Cutting a C₁₂H₈ hydrocarbon with two squares and one hexagon into fragments: lower bounds in the Hubbard model

The molecule is C₁₂H₈, with the SMILES C=C1C=CC(=C)C2=C1C1=C2C=C1. Its 12 carbons, numbered in that order, have one π orbital each, and the 14 bonds are 1–2–3–4–5–6, 7–8–9–10–11–12, 2–8, 5–7, 7–10 and 9–12. The Hamiltonian is H = −t Σ hᵢⱼ + U Σ nᵢ↑nᵢ↓, where hᵢⱼ = Σσ (c†ᵢσ cⱼσ + h.c.) hops along a bond. Here t = 1 and U = 8, so energies are in units of t.

We bound E₀, the lowest energy of this finite lattice model with 12 π electrons, using interacting pieces of at most six atoms.

Bounds are rounded outwards (lower ones down, upper ones up, after a tiny safety margin that can shift even round values). Gaps and percentages come from the printed numbers.

From above, the best determinant found, which breaks spin symmetry with |n↑ − n↓| up to 0.97, gives −3.387 and a Lanczos vector of spin 0 over 853,776 determinants gives E₀ ≤ −4.303, with a hopping energy of −8.01. For a lower bound, put xᵢ = nᵢ − 1 and qᵢ = xᵢ²/2. Since Σxᵢ = 0, the on-site terms equal 8Σqᵢ. If H is cut into pieces, E₀ is at least the sum of their lowest eigenvalues, each taken over all electron numbers N and spins S (Anderson's bound).

Start with the stars (an atom and its neighbours). A piece that lies inside a larger one is dropped. Each term is shared equally among those of the 10 pieces that contain it. Like pieces share a row.

piece | how many | N, S | energy ≥
−h₁₂ − (1/2)(h₂₃ + h₂₈) + 8q₁ + (8/3)(q₂ + q₃) + 2q₈ | 2 | 4, 1 | −0.92373
−(1/2)(h₂₃ + h₃₄) + (8/3)(q₂ + q₃ + q₄) | 2 | 3, 1/2 | −0.49876
−(1/2)(h₂₈ + h₇₈ + h₈₉) + (8/3)q₂ + 2(q₇ + q₈ + q₉) | 4 | 4, 1 | −0.78437
−(1/2)(h₉,₁₂ + h₁₁,₁₂) + 2q₉ + (8/3)(q₁₁ + q₁₂) | 2 | 3, 1/2 | −0.52816

So E₀ ≥ −2×0.92373 − 2×0.49876 − 4×0.78437 − 2×0.52816 = −7.03878. The pieces' ground states disagree: ⟨h₂₃⟩ is 0.60 in {1, 2, 3, 8} but 0.89 in {2, 3, 4} (the symmetry-averaged trial state has 0.47), and ⟨q₇⟩ is 0.032 in {4, 5, 6, 7} but 0.115 in {5, 7, 8, 10} (the trial state has 0.046). Moving a little of a term to the piece where it contributes the higher energy raises the sum.

The next table tunes the shares, then adds a free-electron piece that spans the whole graph (its minimum is −Σ|one-electron levels|), and then lets overlapping pieces trade terms Sᵢ·Sⱼ, xᵢxⱼ and longer hops that cancel in the sum. A linking piece is a bond that those rings miss, with its neighbours if that makes at most six.

pieces | how many | atoms in each | equal | tuned | free piece | trades | gap/hopping energy | seconds
bonds | 14 | 2 | −13.160 | −12.879 | −10.830 | −10.830 | 81% | 0.9
stars | 10 | 3–4 | −7.039 | −5.451 | −5.451 | −5.406 | 14% | 3.3
connected triples | 22 | 3 | −8.224 | −7.013 | −7.013 | −6.927 | 33% | 4.2
squares and hexagons with linking pieces | 5 | 4–6 | −6.570 | −5.726 | −5.726 | −5.651 | 17% | 7.8
connected sets of four | 34 | 4 | −7.819 | −5.224 | −5.224 | −5.005 | 8.8% | 26
bonds with all their neighbours | 9 | 4–6 | −6.314 | −4.630 | −4.630 | −4.577 | 3.4% | 48

For the bonds with all their neighbours, the three steps remove 84%, 0% and 3% of the equal shares' gap. The stars end above the squares and hexagons with linking pieces, although the latter have up to six atoms.

Here is a whole certificate on the bonds with all their neighbours, with the shares from the column “tuned” rounded. Copies are images under the symmetry (1↔6, 2↔5, 3↔4, 7↔8, 9↔10, 11↔12). A piece's slack is its mean in the symmetry-averaged trial state less its bound.

piece | copies | N, S | energy ≥ | slack
−0.99(h₁₂ + h₂₃) − 0.57h₂₈ − 0.5h₃₄ + 7.92q₁ + 7.91q₂ + 7.45q₃ + 0.54q₄ − 0.11q₈ | 2 | 5, 1/2 | −1.060 | 0.057
−0.01(h₁₂ + h₂₃ + h₂₈ + h₈₉) + 0.08q₁ + 0.09q₂ + 0.1q₈ | 2 | 5, 1/2 | −0.019 | 0.008
0.01(q₃ + q₄) | 1 | 2, 0 or 2, 1 | −0.001 | 0.002
−0.42(h₂₈ + h₅₇) − 0.98h₇₈ − 0.55(h₇,₁₀ + h₈₉) − 0.14h₉,₁₀ + 8.08(q₇ + q₈) + q₉ + q₁₀ | 1 | 6, 0 | −0.962 | 0.172
0.03q₈ + 0.01q₉ | 2 | 2, 0 or 2, 1 | −0.001 | 0.003
−0.02h₇₈ − 0.44(h₇,₁₀ + h₈₉) − 0.86h₉,₁₀ − (h₉,₁₂ + h₁₀,₁₁ + h₁₁,₁₂) − 0.1(q₇ + q₈) + 6.99(q₉ + q₁₀) + 8(q₁₁ + q₁₂) | 1 | 6, 0 | −1.530 | 0.041

So E₀ ≥ −2×1.060 − 2×0.019 − 0.001 − 0.962 − 2×0.001 − 1.530 = −4.653. The slacks of all copies add up to 0.351, which is this certificate's gap up to rounding, and 49% of that lies in the piece on {2, 5, 7, 8, 9, 10}. The best entry in the table of all the cuts gives −4.577 ≤ E₀ ≤ −4.303.